Free energy of the spin-½ Heisenberg model on the medial bow-tie lattice with two types of bond at T = 4

The infinite medial bow-tie lattice has sites A to E in each cell (x,y). With a bare letter meaning cell 0, the bonds of type 1 are the translates of A–B, A–C, A–D(0,−1), A–E(0,−1), B–C, B–D, C–E and D–E; those of type 2 are the translates of B–C(−1,0) and D–E(−1,0). Each site has Pauli matrices σ = (X, Y, Z), and H is the sum of −σᵢ·σⱼ over bonds of type 1 and (1/2) σᵢ·σⱼ over bonds of type 2. Bound f = −T ln tr e^(−H/T) per site.

Bounds are rounded outwards (lower ones down, upper ones up). Gaps and their scale Δ come from the printed numbers, and Δ is rounded up.

Cover the lattice with copies of a tile of N sites. The product of their Gibbs states gives Nf ≤ −T ln tr e^(−H_tile/T) + ⟨cut bonds⟩ (Gibbs–Bogoliubov).

The tile 1 = A, 2 = B, 3 = C, 4 = D, 5 = E has these levels.
total spin 1/2: the characteristic polynomial has the factor E³ − 10E² + 8E + 48, and the levels are −1.712, 4 − 2√2, 3.357, 4 + 2√2, 8.355
total spin 3/2: −1 − √5, 1 − √5, −1 + √5, 1 + √5
total spin 5/2: −6
With them unrounded, the trace is 6e^(3/2) + 4e^(0.81) + 2e^(0.43) + 4e^(0.31) + 2e^(−0.29) + … ≈ 52.074, and the cut bonds average zero, so f ≤ −3.1621.

These are the bounds from the tiles found to keep the most squared coupling, with times that leave out that search.
N | bonds kept | f ≤ | time
5 | 6 of 10 | −3.1621 | 0.01 s
10 | 14 of 20 | −3.2287 | 0.1 s

Now order the sites by y, then x, then letter. Give each a shield, a few earlier sites, and let h be its bonds to earlier sites. By strong subadditivity, f is at least the mean over sites of ⟨h⟩ − T[S(site and shield) − S(shield)]. Each term alone is at least −T ln λmax(R), where R is e^(−h/T) traced over the site.
A has the earlier neighbours E(0,−1), D(0,−1), and R has eigenvalues 2.000, 2.444 (×3). Its shield then grows by C(−1,0), E(−1,0), D(1,−1), E(1,−1).
B has the earlier neighbours A, C(−1,0), and R has eigenvalues 2.154 (×3), 2.402. Its shield then grows by E(−1,0), D(1,−1), E(1,−1), D(−1,0).
C has the earlier neighbours B, A, and R has eigenvalues 2.000, 2.444 (×3). Its shield then grows by D(1,−1), E(1,−1), E(−1,0), D(2,−1).
D has the earlier neighbours B, E(−1,0), and R has eigenvalues 2.154 (×3), 2.402. Its shield then grows by C, D(−1,0), D(1,−1), E(1,−1).
E has the earlier neighbours D, C, and R has eigenvalues 2.000, 2.444 (×3). Its shield then grows by D(1,−1), E(1,−1), D(−1,0), E(−1,0).
So −(4/5) ln(2.444 × 2.402 × 2.444 × 2.402 × 2.444) gives f ≥ −3.55. The Markov entropy decomposition instead minimizes that mean over density matrices that agree wherever their images under H's symmetries overlap, with shields grown to k sites. Its gap to the best tiling's f ≤ −3.2287 is given relative to Δ = 0.579, the most that the best lower bound lets f lie below −T ln 2.
k | unknown averages | f ≥ | gap/Δ | time
2 | 7 | −3.4183 | 33% | 0.3 s
3 | 29 | −3.3588 | 22% | 0.3 s
4 | 113 | −3.3543 | 22% | 0.6 s
5 | 437 | −3.3519 | 21% | 3 s
6 | 1619 | −3.3511 | 21% | 29 s

These are some uncertified averages in the density matrices that attain those bounds, with a dash where none of them holds the sites.
average | k = 2 | k = 3 | k = 6
⟨XX⟩ on A, B | 0.218 | 0.213 | 0.211
⟨XX⟩ on B, C | 0.227 | 0.216 | 0.212
⟨XX⟩ on B, D | 0.222 | 0.196 | 0.192
⟨XX⟩ on B, C(−1,0) | −0.209 | −0.149 | −0.129
⟨ZZ⟩ on A, C(−1,0) | −0.470 | −0.063 | −0.032
⟨ZZ⟩ on E(0,−1), C(−1,0) | – | −0.132 | −0.011
⟨ZZ⟩ on D(0,−1), C(−1,0) | – | −0.044 | −0.015
⟨ZZ⟩ on B, E(−1,0) | −0.463 | −0.091 | −0.049
⟨ZZ⟩ on A, E(−1,0) | – | −0.168 | −0.014

For comparison, the high-temperature series −T ln 2 − (51/20)T⁻¹ + (7/20)T⁻² + (809/160)T⁻³ is no bound. It is set beside the bounds on f here.
T | k = 4 ≥ | tiles ≤ | series
16 | −11.248 | −11.218 | −11.247
8 | −5.854 | −5.794 | −5.849
4 | −3.355 | −3.228 | −3.309
2 | −2.368 | −2.125 | −1.942
1 | −2.053 | −1.699 | 2.163